He⁺ in a spherical cavity with a metal wall: local-energy bounds

In atomic units, H = −½∇² − 2/r + 2/3 − 1.5/(9 − r²) acts in the 3D continuum region r < 3, with ψ = 0 at r = 3. The last two terms are the potentials of the charge that the nucleus and the electron induce on the grounded wall. Bound E, the lowest level with ℓ = 0, from both sides. Levels are counted within that sector.

Bounds are rounded outwards (lower ones down, upper ones up). Gaps come from the printed numbers.

Put r = 3x and write the radial function as f(x). On 0 < x < 1,
  Hf = [−(x − x³)f″ − (2 − 2x²)f′ − (12 − 9x − 12x² + 12x³)f]/(18x − 18x³).
The boundary condition is f(1) = 0. If f > 0 inside, E lies between the extremes of the local energy e = Hf/f (Barta). For e to stay finite, f needs f′(0) = −6f(0) (the cusp) and f″(1) = −½f′(1).

For f = a₀ + a₁x + a₂x² + a₃x³ that means 6a₀ + a₁ = 0, a₀ + a₁ + a₂ + a₃ = 0 and a₁ + 6a₂ + 15a₃ = 0, so f = 3 − 18x + 23x² − 8x³ = (1 − x)(3 − 15x + 8x²). It has a zero between 0 and 1/2, since f(1/2) = −5/4, and gives no bound.

Degree 8 allows:
  f = (1 − x)(123 − 615x + 1540x² − 2385x³ + 2391x⁴ − 1512x⁵ + 549x⁶ − 87x⁷) = 123 − 738x + 2155x² − 3925x³ + 4776x⁴ − 3903x⁵ + 2061x⁶ − 636x⁷ + 87x⁸,
  f′ = −738 + 4310x − 11775x² + 19104x³ − 19515x⁴ + 12366x⁵ − 4452x⁶ + 696x⁷,
  f″ = 4310 − 23550x + 57312x² − 78060x³ + 61830x⁴ − 26712x⁵ + 4872x⁶,
  (18x − 18x³)·Hf = −2967x + 14598x² − 26427x³ + 12069x⁴ + 25818x⁵ − 36921x⁶ + 2331x⁷ + 29184x⁸ − 25317x⁹ + 8676x¹⁰ − 1044x¹¹,
  e = (−989 + 2888x − 2044x² − 2953x³ + 4744x⁴ + 134x⁵ − 3699x⁶ + 2196x⁷ − 348x⁸)/(738 − 2952x + 5550x² − 5070x³ + 36x⁴ + 5274x⁵ − 5778x⁶ + 2772x⁷ − 522x⁸).
Expand both polynomials in x^j(1 − x)^(8 − j):
j | numerator | denominator | ratio
0 | −989 | 738 | −1.340
1 | −5024 | 2952 | −1.702
2 | −9520 | 5550 | −1.715
3 | −9953 | 7566 | −1.315
4 | −8831 | 6276 | −1.407
5 | −5604 | 3726 | −1.504
6 | −2067 | 1482 | −1.395
7 | −549 | 372 | −1.476
8 | −71 | 48 | −1.479
The denominators are positive, so f has no other zero and e is a weighted mean of the ratios. Rows 2 and 3, rounded outwards, prove −1.716 ≤ E ≤ −1.315. Subdivision sharpens that to −1.560 ≤ E ≤ −1.340, with e least near x = 0.28.

The next level in the sector is Δ ≈ 1.93 higher. Polynomials fitted to flatten e about a numerical solution's energy, checked exactly, give:
degree | lower | upper | gap/Δ | seconds
5 | −2.5 | 0.3 | 1.5 | 0.01
7 | −1.60 | −1.38 | 0.11 | 0.01
9 | −1.5188 | −1.5108 | 0.0041 | 0.02
11 | −1.51506 | −1.51487 | 9.8e-5 | 0.03
14 | −1.51496308 | −1.51496293 | 7.8e-8 | 0.03

At E ≈ −1.515 the eigenfunction's series begins 1 − 6x + 18.0x² − 36.2x³ + 54.3x⁴ − 64.9x⁵, and f/123 begins 1 − 6x + 17.5x² − 31.9x³ + 38.8x⁴ − 31.7x⁵. The printed f of degree 8 has ⟨r⟩ ≈ 0.7524, against 0.7517 for the eigenfunction (both uncertified). Its bounds are 0.11 Δ apart, while its mean energy is only 1.2e-4 Δ above E (from unrounded values).

The sector's lowest level of H + g/r is concave in g, with slope ⟨1/r⟩. Local-energy bounds put it above −1.3208 at g = 0.1, above −1.7191 at g = −0.1 and below −1.5149 at g = 0. The two chords give 1.94 ≤ ⟨1/r⟩ ≤ 2.05.